H₂⁺ at a bond length of 10 in a spheroidal cavity, lowest πu state: a moment bootstrap for the energy, and which identities to add

An electron moves around two fixed nuclei on the z axis: A, of charge 1, at z = −5, and B, of charge 1, at z = 5. Its distances are a from A and b from B. A hard wall confines it to a + b ≤ 50. E is the lowest level with angular momentum 1 about the z axis. In atomic units, without the constant Coulomb energy between A and B,
  H = −∇²/2 + V, with V = −1/a − 1/b.
A large variational calculation gives E ≈ −0.232716 (computed). The task is to prove a lower bound without a basis set.

The configurations are |a − b| ≤ 10 ≤ a + b ≤ 50. Let c = (a² + b² − 100)/(2ab), the cosine of the angle between the directions to A and B. The lowest state is unique and has no nodes beyond those that its symmetry forces, so it is χ times a function of a and b that is symmetric in a and b, where χ = x + iy. As ∇²χ = 0, ∇²(χf) = χΔf, where Δf = ∇²f + 2∇χ·∇f/χ. Then
  |∇a|² = 1, |∇b|² = 1, ∇a·∇b = c, Δa = 4/a, Δb = 4/b.

Let ψ be the lowest state, ⟨X⟩ the mean of X with weight |ψ|², and g = ∇ ln(ψ/χ). For any function f, ⟨f(H − E)⟩ = 0, which after integrating by parts reads
  ⟨f|g|²/2 + f(V − E) − Δf/4⟩ = 0.
For any vector field Y, integrating by parts gives
  ⟨Y·g + div Y/2⟩ = 0,
where div includes the weight |χ|², so that div(h∇v) = ∇h·∇v + hΔv. Here Y and ∇f must stay bounded near the charges, have no jumps, and grow at most like a power, so that no boundary term is left. The bootstrap keeps a few of these identities, forgets that they come from a wave function, and allows any probability distribution of the configuration and of g that satisfies them. The bound is the lowest energy of any allowed distribution. An identity that this distribution already satisfies can't improve it alone. One that it violates may not either, if other distributions tie with it. To prove a bound, add the identities with multipliers, so that f and Y become sums. Completing the square in g gives
  ⟨f(V − E) − Δf/4 + div Y/2 − |Y|²/(2f)⟩ ≤ 0, provided that f ≥ 0.
So if the function in these brackets is nowhere negative with E₀ in place of E, then (E − E₀)⟨f⟩ ≥ 0, and E ≥ E₀. “Proved” means that this was verified rigorously for all configurations by Bernstein subdivision. Proved bounds are rounded down, and the gaps and their percentages come from the bounds and E as printed. Limits are for ε → 0⁺, and a vanishing probability can still add to a mean that is large there. The distributions are rounded, so they meet even the kept identities only to within about 3% of their terms.

Each round scans a list of 16 simple identities for single additions, taking each f with its matching Y. It also looks for groups, by adding all the identities up to some degree and, if they gain, dropping the least useful in turn. It sets aside additions that gain too little, are numerically doubtful, or would bring more than 6 new identities or 17 in all. Of the rest it keeps the one with the largest estimate of ln(old gap/new gap)/(n + 1), even if another has a better bound. Here n is the number of identities added, and the gap is to the computed E. Any other additions shown are picked afterwards, and only if their bounds are worse and don't nearly tie. The tests on the distributions also come afterwards, and play no part in the choice.

Start with (1) and (2):
  (1) f = 1: ⟨|g|²⟩/2 − ⟨1/a⟩ − ⟨1/b⟩ − E = 0.
  (2) Y = ∇a + ∇b: ⟨∇a·g⟩ + ⟨∇b·g⟩ + 2⟨1/a⟩ + 2⟨1/b⟩ = 0.
With f = 1 and Y = 0.5∇a + 0.5∇b, E ≥ −0.5 is proved, which leaves a gap of 0.27 to the computed E.
The allowed distribution with the lowest energy is about this one (computed), which no wave function has:
  probability 1 at a = 20, b = 10 (on the axis, on the side of B), with g = −0.5∇a − 0.5∇b
  probability 0.85ε at a = 10 + ε, b = ε (at B), with g = −0.5∇a − 0.5∇b

Round 1. Some of the candidate identities, tested on this distribution with E = −0.5:
  (3) Y = a∇a + b∇b: ⟨a∇a·g⟩ + ⟨b∇b·g⟩ + 5 = 0.
    Here the left side is −20.0 − 10.0 + 5.0 ≈ −25.0.
  (4) Y = a∇b + b∇a: ⟨b∇a·g⟩ + ⟨a∇b·g⟩ + 2⟨a/b⟩ + 2⟨b/a⟩ + ⟨c⟩ = 0.
    Here the left side is −10.0 − 20.0 + 21.0 + 1.0 + 1.0 ≈ −7.0.
  (5) f = ab: ⟨ab|g|²⟩/2 − ⟨a/b⟩ − ⟨b/a⟩ − ⟨a⟩ − ⟨b⟩ − ⟨c⟩/2 − E⟨ab⟩ = 0.
    Here the left side is 100 − 11 − 0.5 − 20 − 10 − 0.5 + 100 ≈ 158.
  (6) Y = ab∇a + ab∇b: ⟨ab∇a·g⟩ + ⟨ab∇b·g⟩ + ⟨a(5 + c)⟩/2 + ⟨b(5 + c)⟩/2 = 0.
    Here the left side is −200 − 200 + 60 + 30 ≈ −310.
  (7) Y = a²∇a + b²∇b: ⟨a²∇a·g⟩ + ⟨b²∇b·g⟩ + 3⟨a⟩ + 3⟨b⟩ = 0.
    Here the left side is −400 − 100 + 60 + 30 ≈ −410.
Adding identities to those kept so far would give (computed):
  (3): E ≥ −0.310
  (4): no gain (meaning under about 1% of what is left to gain)
  (5) and (6): E ≥ −0.494
  (3) and (4): E ≥ −0.241
  (7): E ≥ −0.396
Keep (3) and (4). With f = 1 and Y = (0.293 − 0.025a + 0.0266b)∇a + (0.293 + 0.0266a − 0.025b)∇b, E ≥ −0.2412 is proved, which leaves a gap of 0.0085.
The allowed distribution with the lowest energy is about this one (computed), which no wave function has:
  probability 0.971 at a = 10.2, b = 3.5 (on the side of B), with g = −0.13∇a − 0.477∇b
  probability 0.029 at a = 30, b = 20 (at the wall, on the axis, on the side of B), with g = −0.075∇a − 0.591∇b

Round 2. Some of the candidate identities, tested on this distribution with E = −0.2412:
  (6) as above.
    Here the left side is −19.9 − 29.2 + 28.5 + 10.6 ≈ −10.0.
  (8) f = a³ + b³: ⟨(a³ + b³)|g|²⟩/2 − 9⟨a⟩/2 − 9⟨b⟩/2 − ⟨a³/b⟩ − ⟨a²⟩ − ⟨b³/a⟩ − ⟨b²⟩ − E⟨a³ + b³⟩ = 0.
    Here the left side is 371 − 48 − 18 − 334 − 127 − 12 − 23 + 503 ≈ 312.
  (9) Y = a³∇b + b³∇a: ⟨b³∇a·g⟩ + ⟨a³∇b·g⟩ + 2⟨a³/b⟩ + 2⟨b³/a⟩ + 3⟨a²c⟩/2 + 3⟨b²c⟩/2 = 0.
    Here the left side is −160 − 1040 + 670 + 20 + 70 + 20 ≈ −420.
  (10) Y = a²∇b + b²∇a: ⟨b²∇a·g⟩ + ⟨a²∇b·g⟩ + 2⟨a²/b⟩ + 2⟨b²/a⟩ + ⟨ac⟩ + ⟨bc⟩ = 0.
    Here the left side is −10.6 − 68.6 + 60.3 + 3.1 + 3.1 + 1.4 ≈ −11.3.
  (11) Y = a³∇a + b³∇b: ⟨a³∇a·g⟩ + ⟨b³∇b·g⟩ + 7⟨a²⟩/2 + 7⟨b²⟩/2 = 0.
    Here the left side is −768 − 176 + 445 + 82 ≈ −417.
  (5) as above.
    Here the left side is 8.6 − 2.9 − 0.4 − 10.8 − 4.0 − 0.1 + 12.6 ≈ 3.0.
  (12) f = a + b: ⟨(a + b)|g|²⟩/2 − ⟨1/a⟩ − ⟨1/b⟩ − 2 − ⟨a/b⟩ − ⟨b/a⟩ − E⟨a + b⟩ = 0.
    Here the left side is 2.14 − 0.10 − 0.28 − 2.00 − 2.87 − 0.35 + 3.56 ≈ 0.10.
Adding identities to those kept so far would give (computed):
  (6): E ≥ −0.2397
  (10): E ≥ −0.2397
  (8), (9) and (11): E ≥ −0.2366
  (5) and (6): E ≥ −0.2392
  (12): E ≥ −0.2405
Keep (8), (9) and (11). Leaving one of them out would give, for example (computed):
  (8) and (9) alone: E ≥ −0.2383
  (8) and (11) alone: E ≥ −0.2385
With f = 1 + 0.00061a³ + 0.00061b³ and Y = (0.255 − 0.016a + 0.027b + 0.0001a³ + 0.0003b³)∇a + (0.255 + 0.027a − 0.016b + 0.0003a³ + 0.0001b³)∇b, E ≥ −0.2367 is proved, which leaves a gap of 0.0040.
The allowed distribution with the lowest energy is about this one (computed), which no wave function has:
  probability 0.819 at a = 10.1, b = 4.3 (on the side of B), with g = −0.201∇a − 0.463∇b
  probability 0.12 at a = 8.45, b = 1.55 (between A and B, on the side of B), with g = −0.163∇a − 0.467∇b
  probability 0.061 at a = 15.3, b = 5.3 (on the axis, on the side of B), with g = −0.17∇a − 0.511∇b

Round 3. Some of the candidate identities, tested on this distribution with E = −0.2367:
  (6) as above.
    Here the left side is −13.9 − 22.0 + 26.5 + 10.6 ≈ 1.2.
  (13) f = a² + b²: ⟨(a² + b²)|g|²⟩/2 − 5 − ⟨a²/b⟩ − ⟨a⟩ − ⟨b²/a⟩ − ⟨b⟩ − E⟨a² + b²⟩ = 0.
    Here the left side is 18.9 − 5.0 − 27.7 − 10.2 − 1.6 − 4.0 + 29.2 ≈ −0.4.
  (10) as above.
    Here the left side is −5.8 − 55.0 + 55.3 + 3.3 + 1.9 + 1.0 ≈ 0.7.
  (7) as above.
    Here the left side is −33.0 − 9.0 + 30.7 + 12.1 ≈ 0.8.
  (5) as above.
    Here the left side is 6.5 − 2.8 − 0.4 − 10.2 − 4.0 − 0.07 + 10.0 ≈ −1.0.
  (12) as above.
    Here the left side is 2.11 − 0.10 − 0.28 − 2.00 − 2.75 − 0.39 + 3.37 ≈ −0.04.
Adding identities to those kept so far would give (computed):
  (7), (10) and (13): E ≥ −0.2353
  (5) and (6): E ≥ −0.2342
  (12): E ≥ −0.2355
Keep (5) and (6). Leaving one of them out would give, for example (computed):
  (6) alone: E ≥ −0.2362
  (5) alone: E ≥ −0.2355
With f = 1 − 0.0064ab + 0.00024a³ + 0.00024b³ and Y = (0.25636 − 0.0191a + 0.0252b − 0.0021ab + 0.000074a³ + 0.00008b³)∇a + (0.25636 + 0.0252a − 0.0191b − 0.0021ab + 0.00008a³ + 0.000074b³)∇b, E ≥ −0.23425 is proved, which leaves a gap of 0.0015.
The allowed distribution with the lowest energy is about this one (computed), which no wave function has:
  probability 0.525 at a = 10, b = 6.1 (on the side of B), with g = −0.203∇a − 0.399∇b
  probability 0.39 at a = 9, b = 2.9 (on the side of B), with g = −0.156∇a − 0.427∇b
  probability 0.074 at a = 15.7, b = 5.7 (on the axis, on the side of B), with g = −0.152∇a − 0.484∇b
  probability 0.011 at a = 10.6, b = 0.6 (on the axis, on the side of B), with g = −0.12∇a − 0.477∇b

Round 4. Some of the candidate identities, tested on this distribution with E = −0.23425:
  (12) as above.
    Here the left side is 1.81 − 0.10 − 0.25 − 2.00 − 2.47 − 0.47 + 3.47 ≈ −0.01.
Adding identities to those kept so far would give (computed):
  (12): E ≥ −0.23391
Keep (12). With f = 1 + 0.04a + 0.04b − 0.0118ab + 0.000266a³ + 0.000266b³ and Y = (0.2536 − 0.0117a + 0.0435b − 0.004ab + 0.00007a³ + 0.00011b³)∇a + (0.2536 + 0.0435a − 0.0117b − 0.004ab + 0.00011a³ + 0.00007b³)∇b, E ≥ −0.23395 is proved, which leaves a gap of 0.0012.
One more round was tried, but did not end in a better proved bound.

With 10 identities, the gap is 0.46% of the first one.